Choosing moments to bound the energy of a six-site cluster with 10 bonds in the attractive Hubbard model

The six sites have one orbital each, and the 10 bonds are 1–2–3–4–5–6, 1–4, 1–5, 2–4, 2–5 and 3–5. The Hamiltonian is H = −t Σ hᵢⱼ + U Σ nᵢ↑nᵢ↓, where hᵢⱼ = Σσ (c†ᵢσ cⱼσ + h.c.) hops along a bond. Here t = −1 and U = −4, so energies are in units of |t|.

E₀ is the lowest energy of this finite lattice model with seven electrons. Which of 10 families of constraints raise a lower bound on it most?

Bounds are rounded outwards (lower ones down, upper ones up). Unless stated otherwise, gaps and percentages come from the printed numbers.

The one-electron levels are −1.767, −1.384, −1, 0, 0.441 and 3.710, so seven free electrons leave an open shell, with one in the orbital at 0, at a total of −8.30. With the interaction, the best determinant found gives E₀ ≤ −17.26990, and a Lanczos vector of spin 1/2 over 300 determinants gives E₀ ≤ −17.75334. Their difference, 0.48344, serves as the correlation energy.

A ground state chosen with total Sᶻ = ½ makes the matrix ⟨A†B⟩ positive semidefinite for A, B in any list of operators, and has ⟨A†(Σnᵢ − 7)⟩ = ⟨A†(Sᶻ − ½)⟩ = 0, so the least ⟨H⟩ under these conditions is a lower bound. The first list has 1, cᵢσ, nᵢ, nᵢ↑nᵢ↓, cᵢ↑cᵢ↓, the spins Sᵢ and their adjoints. Averaging over the four permutations of the sites that preserve H leaves 110 unknown moments, and the bound is −20.30241, which up to rounding is the free value plus U for three pairs. No state has the optimal moments found. They make site 5 empty, single and double with probabilities p₀ = 0.388, p₁ = 0.000 and p₂ = 0.612, for which Cauchy–Schwarz limits √(⟨h₁₅⟩² + ⟨h₂₅⟩² + ⟨h₃₅⟩² + ⟨h₄₅⟩² + ⟨h₅₆⟩²) to √(8p₁)(√p₀ + √p₂) = 0.00, yet they have √(0.573² + 0.602² + 0.573² + 0.602² + 1.555²) = 1.95.

At site 1 the equations of motion are
  [c₁↑, H] = c₂↑ + c₄↑ + c₅↑ − 4n₁↓c₁↑,
  [n₁↓c₁↑, H] = −4n₁↓c₁↑ + (n₁↓c₂↑ − S⁻₁c₂↓ + c†₂↓c₁↑c₁↓) + (n₁↓c₄↑ − S⁻₁c₄↓ + c†₄↓c₁↑c₁↓) + (n₁↓c₅↑ − S⁻₁c₅↓ + c†₅↓c₁↑c₁↓).
They suggest some of these 10 candidates, each taken together with adjoints, spin-rotated images and i ↔ j:
- Hubbard operators: nᵢ↓cᵢ↑ on the 6 sites
- bond hops: c†ᵢσ cⱼσ′ on the 10 bonds
- spin-dressed electrons: Sᶻᵢcⱼ↑ + S⁻ᵢcⱼ↓ on the 10 bonds
- pair-dressed holes: c†ⱼ↓cᵢ↑cᵢ↓ on the 10 bonds
- exchange operators: Sᵢ·Sⱼ on the 10 bonds
- spin-dressed Hubbard operators: Sᶻᵢ(nⱼ↓ − ½)cⱼ↑ + S⁻ᵢ(nⱼ↑ − ½)cⱼ↓ on the 10 bonds
- distant charge dressings: nᵢcₖ↑ on the 5 pairs i, k two bonds apart
- distant pairs: cᵢσ cₖσ′ on the 5 pairs i, k two bonds apart
- two-site density matrices: ρ ⪰ 0 on the 10 bonds
- three-site density matrices: ρ ⪰ 0 on the 14 connected triples

Each round tries every candidate left. The table gives the share of the remaining gap that it closes, and the best is kept. A row ends when its family is kept. We stop after six rounds. Figures for sets whose bounds aren't printed use unrounded values.

candidate | round 1 | round 2 | round 3 | round 4 | round 5 | round 6
Hubbard operators | 80% | 50% | 77%
bond hops | 82%
spin-dressed electrons | 54% | 37% | 40% | 42% | 60%
pair-dressed holes | 0% | 22% | 39% | 64%
exchange operators | 0% | 0.3% | 3% | 7% | 5% | 4%
spin-dressed Hubbard operators | 19% | <0.1% | 5% | 20% | 22% | 42%
distant charge dressings | <0.1% | 4% | 0.2% | 28% | 27% | 30%
distant pairs | 0% | 4% | 0% | <0.1% | 0% | 0%
two-site density matrices | 49% | 19% | 0% | 0% | 0% | 0%
three-site density matrices | 79% | 62%

round | added | moments | largest block | seconds for the kept set | E₀ ≥ | gap/correlation energy
1 | bond hops | 325 | 29 | 0.1 | −18.21186 | 95%
2 | three-site density matrices | 1088 | 29 | 1.2 | −17.92554 | 36%
3 | Hubbard operators | 1088 | 29 | 3.4 | −17.79334 | 8.3%
4 | pair-dressed holes | 1138 | 29 | 2.0 | −17.76786 | 3.0%
5 | spin-dressed electrons | 1248 | 29 | 3.0 | −17.75921 | 1.2%
6 | spin-dressed Hubbard operators | 1442 | 35 | 4.3 | −17.75674 | 0.70%

The pair-dressed holes work together with the bond hops: they raise the bound by under 0.001 in round 1, but by 0.100 in round 2. Once the bond hops are in, the gain from Hubbard operators falls from 2.029 to 0.230. Leaving one family out of the final set multiplies its gap by 1.33 (bond hops), 15 (three-site density matrices), 14 (Hubbard operators), 4.6 (pair-dressed holes), 3.4 (spin-dressed electrons) and 1.73 (spin-dressed Hubbard operators).

Here are some uncertified moments of the optima found, beside the symmetry-averaged trial state's. Some spin correlations are left out.

moment | round 1 | round 2 | round 6 | trial state
⟨n₁⟩ | 1.056 | 1.076 | 1.091 | 1.094
⟨n₂⟩ | 1.474 | 1.505 | 1.573 | 1.577
⟨n₅⟩ | 1.326 | 1.379 | 1.466 | 1.473
⟨n₆⟩ | 0.614 | 0.458 | 0.206 | 0.186
⟨n₁↑n₁↓⟩ | 0.350 | 0.352 | 0.332 | 0.331
⟨n₂↑n₂↓⟩ | 0.630 | 0.628 | 0.650 | 0.652
⟨n₅↑n₅↓⟩ | 0.542 | 0.548 | 0.585 | 0.589
⟨n₆↑n₆↓⟩ | 0.221 | 0.143 | 0.047 | 0.039
⟨h₁₂⟩ | −0.724 | −0.728 | −0.744 | −0.746
⟨h₁₅⟩ | −0.680 | −0.672 | −0.642 | −0.640
⟨h₂₄⟩ | −0.758 | −0.754 | −0.805 | −0.805
⟨h₂₅⟩ | −0.640 | −0.649 | −0.700 | −0.704
⟨h₅₆⟩ | −1.028 | −1.014 | −0.915 | −0.909
⟨S₁·S₂⟩ | – | −0.024 | −0.029 | −0.029
⟨S₁·S₅⟩ | – | −0.023 | −0.025 | −0.025
⟨S₂·S₄⟩ | – | −0.037 | −0.045 | −0.045
⟨S₂·S₅⟩ | – | −0.025 | −0.036 | −0.037
⟨S₅·S₆⟩ | – | −0.057 | −0.057 | −0.057

With the multipliers checked in interval arithmetic, the families kept give −17.75674 ≤ E₀ ≤ −17.75334. For other values of U, here is the bracket with the first list and Hubbard operators, and the share of it that one more family closes.

U | −8 | −2 | 1 | 2 | 4 | 8 | 16
E₀ ≤ | −28.668 | −12.771 | −6.321 | −4.527 | −1.420 | 3.713 | 12.491
E₀ ≥ | −29.524 | −12.964 | −6.401 | −4.845 | −2.184 | 2.550 | 11.316
bond hops | 36% | 70% | 74% | 61% | 46% | 43% | 41%
spin-dressed electrons | 22% | 43% | 83% | 85% | 76% | 69% | 68%
pair-dressed holes | 45% | 60% | 50% | 30% | 11% | 9% | 10%
exchange operators | 0% | 0% | 0% | 0% | 0% | 0% | 0%
spin-dressed Hubbard operators | 9% | 15% | 21% | 24% | 18% | 23% | 39%
distant charge dressings | 23% | 31% | 16% | 11% | 12% | 12% | 15%
distant pairs | 0% | 0% | 0% | 2% | 0% | 0% | 0%
two-site density matrices | 25% | 31% | 15% | 22% | 31% | 39% | 46%
three-site density matrices | 73% | 88% | 81% | 81% | 76% | 73% | 80%